Extinction rate of an epidemic with temporary immunity

Each site of an infinite chain is empty (0) or holds a particle (infected, I, or recovered and immune, R). Strings of adjacent sites change as follows:
I → R at rate 1
R → 0 at rate 0.5
I0 → II and 0I → II at rate 0.5 each
IR → II and RI → II at rate 1 each
Bound the gap α above the empty state: the supremum of the rates at which the mean particle number decays exponentially from every finite start.

Bounds are rounded outwards (lower ones down, upper ones up). The percentage width comes from the printed bounds.

Let [w] count the occurrences of a pattern w, with * for any site, and let a prime denote the expected rate of change. Empty sites can be eliminated, as in [I0] = [I] − [II] − [IR]. Then
[I]′ = −[II] + 0.5[IR] + 0.5[RI]
[R]′ = [I] − 0.5[R] − [IR] − [RI]
[II]′ = [I] − 3[II] + 0.5[IR] + 0.5[RI] + [I*I] − [III] + [IRI]
[IR]′ = [II] − 2.5[IR] + 0.5[I*R] − 0.5[IIR] − [IRI] + 0.5[IRR]
[RI]′ = [II] − 2.5[RI] − [IRI] + 0.5[R*I] − 0.5[RII] + 0.5[RRI]
[RR]′ = [IR] + [RI] − [RR] − [IRR] − [RRI]

Lower bounds. These equations need not close. It is enough to find a combination F, at least a multiple of the particle number, with F′ ≤ −γF in every finite configuration; then α ≥ γ.
- F = 20[I] + 7[R] has F′ = 7[I] − 3.5[R] − 20[II] + 3[IR] + 3[RI]. On the configurations I, R, II, IR, RI, RR, −F′/F is −0.35, 0.50, 0.15, −0.24, −0.24, 0.50. In general −F′ + 0.36F = 0.22[R] + 0.2[0I] + 3[0R] + 20.2[II] + 2.8[R0] + 5.8[RR] ≥ 0, which does not show decay.
- F = 100[I] + [R] − 29[II] + 16[IR] + 16[RI] + 11[RR] = 71[I] + [R] + 29[0I] + 16[IR] + 45[RI] + 11[RR] has F′ = −28[I] − 0.5[R] + 19[II] + 5.5[IR] + 5.5[RI] − 11[RR] − 29[I*I] + 8[I*R] + 29[III] − 8[IIR] − 61[IRI] − 3[IRR] + 8[R*I] − 8[RII] − 3[RRI]. On the configurations I, R, II, IR, RI, RR, −F′/F is 0.28, 0.50, 0.22, 0.20, 0.20, 0.92. In general −F′ − 0.12F = 0.38[R] + 0.48[II] + 0.84[RR] + 8[00I] + 0.58[0RI] + 4.42[0RR] + 8[I00] + 45[I0I] + 0.58[IR0] + 91.16[IRI] + 4.42[RR0] + 8.84[RRR] ≥ 0, so α ≥ 0.12.

Upper bounds. Ending the process once its particles span more than 2 sites only speeds the decay. The shapes I, R, II, IR, RI, RR then have the generator G = [[−2,1,1,0,0,0], [0,−0.5,0,0,0,0], [0,0,−3,1,1,0], [0.5,0,1,−3,0,1], [0.5,0,1,0,−3,1], [0,1,0,0,0,−1]]. The vector f = (32, 21, 27, 34, 34, 42) has −Gf = (16, 10.5, 13, 17, 17, 21) ≤ 0.500f, so α ≤ 0.500. Widths 1, 2, 3, 5, 7 with f optimized give 0.501, 0.500, 0.500, 0.450, 0.334 (the last in 2 s).

An F with F′ ≥ −γF likewise gives α ≤ γ. Linear programs over the patterns up to each length, verified in integers, give:
length | α ≥ | α ≤ | seconds
1 | fails (≈ −0.35) | 0.500 | 0.2
2 | 0.128 | 0.467 | 0.2
3 | 0.214 | 0.347 | 0.3
4 | 0.244 | 0.302 | 0.7
5 | 0.255 | 0.282 | 6

So 0.255 ≤ α ≤ 0.282, a width of 9.6% of the upper bound. Of the lengths tried, 2 is the first to prove exponential extinction.